Lowest level of a polyomino of 17 squares with repulsive and attractive walls

· · · A · · ·
· · · B C D E
· F G H I J ·
· K L M · · ·
N O P Q · · ·

In the union of these 17 unit squares, a particle has the energy ∫|∇ψ|² + ∮αψ², so that ∂ψ/∂n + αψ = 0 on the boundary. Here α = −1 along the bottom of NOPQ, the top of FG and the right of MQ; and α = 3 on every other wall. Bound the lowest eigenvalue λ, in the continuum, and decide its sign. Also bound s = ∫ψ² over the walls with α = −1, for the normalized ground state.

Bounds are rounded outwards (lower ones down, upper ones up). Gaps and the bounds on s come from the printed numbers.

A constant ψ gives λ ≤ (3×16 − 1×8)/17 = 40/17. Along a straight run of squares, the energy per unit probability is at least the lowest level of an interval with the same length and end coefficients.

direction | runs | length | α at the ends | level ≥
along x | A | 1 | 3, 3 | 3.906
along x | BCDE | 4 | 3, 3 | 0.455
along x | FGHIJ | 5 | 3, 3 | 0.308
along x | KLM | 3 | −1, 3 | −0.995
along x | NOPQ | 4 | −1, 3 | −1.000
along y | ABHMQ | 5 | −1, 3 | −1.000
along y | CI, DJ | 2 | 3, 3 | 1.421
along y | E | 1 | 3, 3 | 3.906
along y | FKO, GLP | 3 | −1, −1 | −1.170
along y | N | 1 | −1, 3 | −0.610

No square's two runs are cheaper than O's, so slicing gives λ ≥ −2.17.

From above, try a piecewise bilinear ψ with these corner values:

 ·  ·  ·  0  0  ·  ·  ·
 ·  ·  ·  0  0  0  0  0
 ·  0  0  0  0  0  0  0
 ·  0  0  1  1  0  0  ·
 0  0  1  3  7  ·  ·  ·
 0  1  3  7 20  ·  ·  ·

Summed over A to Q, ∫|∇ψ|² = (0 + 0 + 0 + 0 + 0 + 0 + 4 + 6 + 4 + 0 + 4 + 28 + 136 + 4 + 28 + 112 + 948)/6 = 637/3 and ∫ψ² = (0 + 0 + 0 + 0 + 0 + 0 + 4 + 12 + 4 + 0 + 4 + 70 + 388 + 4 + 70 + 496 + 3534)/36 = 2293/18. The integral of ψ² is 1328/3 where α = −1 and 1/3 where α = 3. So λ ≤ −4128/2293 ≤ −1.800.

Hersch's method gives each shared edge its own number p, and adds p∫ψ² over that edge to the energy on one side and −p∫ψ² on the other, which changes nothing in total. Each square then separates into intervals with these Robin coefficients at their ends (α at walls), and λ is at least the lowest square's level. The table gives each interval's two coefficients and its ground state, with rounded constants and coordinates measured within the square, and adds up the exact levels, each rounded down.

square | x ends: ground state | y ends: ground state | level ≥
A | (3, 3): sin(1.98x + 0.58) | (−2.43, 3): sinh(2.43(1−y) + 1.1) | 3.906 − 5.886 = −1.980
B | (3, 0.38): sin(1.40x + 0.44) | (−1.99, 2.43): sinh(1.98(1−y) + 1.1) | 1.958 − 3.930 = −1.972
C | (−0.38, 1.86): sin(0.715(1−x) + 0.37) | (−1.62, 3): sinh(1.58(1−y) + 0.58) | 0.511 − 2.489 = −1.978
D | (−1.86, 2.43): sinh(1.85(1−x) + 1.0) | (0.01, 3): sin(1.20(1−y) + 0.38) | −3.414 + 1.437 = −1.977
E | (−2.43, 3): sinh(2.43(1−x) + 1.1) | (3, 3): sin(1.98y + 0.58) | −5.886 + 3.906 = −1.980
F | (3, −0.82): sinh(0.404x + 0.14) | (−0.49, −1): cosh(1.34y − 0.38) | −0.163 − 1.804 = −1.967
G | (0.82, −0.31): sin(0.467x + 0.52) | (−0.86, −1): cosh(1.48y − 0.66) | 0.218 − 2.197 = −1.979
H | (0.31, 2.26): sin(1.29(1−x) + 0.52) | (−1.91, 1.99): sinh(1.91(1−y) + 1.9) | 1.660 − 3.642 = −1.982
I | (−2.26, 1.86): cosh(2.26(1−x) + 1.2) | (3, 1.62): sin(1.78y + 0.53) | −5.130 + 3.153 = −1.977
J | (−1.86, 3): sinh(1.84(1−x) + 0.71) | (3, −0.01): sin(1.19y + 0.38) | −3.377 + 1.406 = −1.971
K | (3, −1): sinh(0.781x + 0.27) | (−1.08, 0.49): cosh(1.17(1−y) + 0.45) | −0.610 − 1.367 = −1.977
L | (1, −0.92): sinh(0.905x + 1.5) | (−1.05, 0.86): cosh(1.08(1−y) + 1.1) | −0.820 − 1.162 = −1.982
M | (0.92, −1): cosh(1.01x + 1.5) | (−1.07, 1.91): sinh(0.976(1−y) + 0.56) | −1.026 − 0.953 = −1.979
N | (3, −1.27): sinh(1.17x + 0.41) | (−1, 3): sinh(0.781(1−y) + 0.27) | −1.360 − 0.610 = −1.970
O | (1.27, −1.03): sinh(0.997x + 1.1) | (−1, 1.08): sinh(0.988(1−y) + 1.6) | −0.994 − 0.976 = −1.970
P | (1.03, −1): sinh(0.995x + 2.0) | (−1, 1.05): sinh(0.992(1−y) + 1.8) | −0.991 − 0.985 = −1.976
Q | (1, −1): exp(x) | (−1, 1.07): sinh(0.989(1−y) + 1.6) | −1.000 − 0.979 = −1.979

Hence λ ≥ −1.982, set by H and L. Subdividing tightens this. Each row below uses the optimal p on its grid for the lower bound, and Rayleigh–Ritz with piecewise biquadratic functions for the upper one. The best trial state's kinetic energy is 2.10. Graded parts grow as 1:3:5:… from both ends.

parts per side | numbers p | functions | lower | upper | gap/kinetic energy | time
1 | 22 | 93 | −1.979 | −1.961 | 0.86% | 10 ms
2 equal | 112 | 321 | −1.9728 | −1.9660 | 0.32% | 20 ms
4 graded | 496 | 1185 | −1.9695 | −1.9675 | 0.095% | 60 ms
8 graded | 2080 | 4545 | −1.96836 | −1.96788 | 0.023% | 0.2 s
16 graded | 8512 | 17793 | −1.96805 | −1.96792 | 0.0062% | 1.1 s

The attraction pulls λ below zero, which the bilinear trial state is the first to prove.

If α = −1 is changed to β, the old ground state shows that the new level is at most −1.96792 + (β + 1)s.

β | lower | upper | hence
−1.5 | −4.4912 | −4.4910 | s ≤ 5.05
−1.1 | −2.3950 | −2.3947 | s ≤ 4.28
−0.9 | −1.5798 | −1.5794 | s ≥ 3.88
−0.5 | −0.39676 | −0.39627 | s ≥ 3.14

The best biquadratic trial state has s = 4.08, with 51.3% along the bottom of NOPQ, 48.7% along the right of MQ and <0.1% along the top of FG.